The second electron miniband of a CdTe/CdMgTe superlattice with three layers in 9.5 nm

At zero in-plane momentum, an electron's envelope u(z) has H = −(d/dz) p (d/dz) + V, with p = (38.1/m) meV nm² for a relative mass m. These model layers repeat without end:

layer | material | d (nm) | V (meV) | m
1 | Cd0.7Mg0.3Te | 1.5 | 360 | 0.12
2 | CdTe | 6 | 0 | 0.1
3 | Cd0.9Mg0.1Te | 2 | 120 | 0.11

Enclose miniband 2 for all Bloch vectors, in meV.

All bounds are rounded outwards (lower ones down, upper ones up). Widths, gaps and percentages come from the printed bounds.

A free (Neumann) cut lets u jump, so it can only lower the levels. A hard (Dirichlet) one forces u = 0, and can only raise them. Neither leaves any dependence on the Bloch vector. Cutting all three interfaces leaves boxes with levels V + p(jπ/d)², from j = 0 if free and j = 1 if hard. Here p ≈ 317.5, 381.0, 346.36 and pπ²/d² ≈ 1393, 104.5, 854.6. Rounded outwards, the free levels start 0, 104, 120 and the hard ones 105, 418, 941.

Each level is certified by a count. A layer's solution with end values u and w gives ⟨H − E⟩ = a(u² + w²) − 2buw, where q = √(|E − V|/p), a = pq cot qd and b = pq/sin qd (hyperbolic if E < V). Adding these forms gives an exact Schur complement, a cyclic matrix in which neighbouring interfaces couple by −b (the last by +b if u is antiperiodic). So the levels below E number Σ ⌊qd/π⌋, over layers with E > V, plus that matrix's negative pivots (Wittrick–Williams).

By Floquet theory the bottom of miniband 2 is the second antiperiodic level. At E = 153.6, with p and q unrounded in the later columns:

layer | E − V | q | qd | a | b
1 | −206.4 | 0.8063 | 1.209 | 306.03 | 167.69
2 | 153.6 | 0.6349 | 3.810 | 306.57 | −390.52
3 | 33.6 | 0.3115 | 0.623 | 150.18 | 184.91

From the interface before layer 1, the diagonal is 456.21, 612.60, 456.75 and the corner entry 184.91. These rounded entries have pivots 456, 551, 0.27, of the same signs as the exact ones, so the count is 1 + 0 = 1 and the bottom is above 153.6.

The top of miniband 2 is the second periodic level. At E = 196.8:

layer | E − V | q | qd | a | b
1 | −163.2 | 0.7169 | 1.075 | 287.60 | 175.77
2 | 196.8 | 0.7187 | 4.312 | 115.83 | −297.32
3 | 76.8 | 0.4709 | 0.942 | 118.67 | 201.70

From the interface before layer 1, the diagonal is 406.27, 403.43, 234.50 and the corner entry −201.70. These rounded entries have pivots 406, 327, −0.41, of the same signs as the exact ones, so the count is 1 + 1 = 2 and the top is below 196.8.

Bisecting on the same count gives the levels for each choice of cut:

cut at | bottom ≥ | top ≤ | excess over the last row's width | time
every interface | 104 | 418 | 629% | –
middle of layer 1 only | 152.8 | 199.4 | 8.2% | 48 ms on average
middle of layer 2 only | 55 | 216 | 274% | –
middle of layer 3 only | 148.1 | 224.2 | 77% | –
no cut | 153.64 | 196.72 | – | 31 ms

With no cut, the bottom is also at most 153.65 and the top at least 196.71, so the width lies in [43.06, 43.08]. Miniband 1 ends in [50.43, 50.44], so the gap below lies in [103.20, 103.22]. Miniband 3 starts in [297.56, 297.57], so the gap above lies in [100.84, 100.86].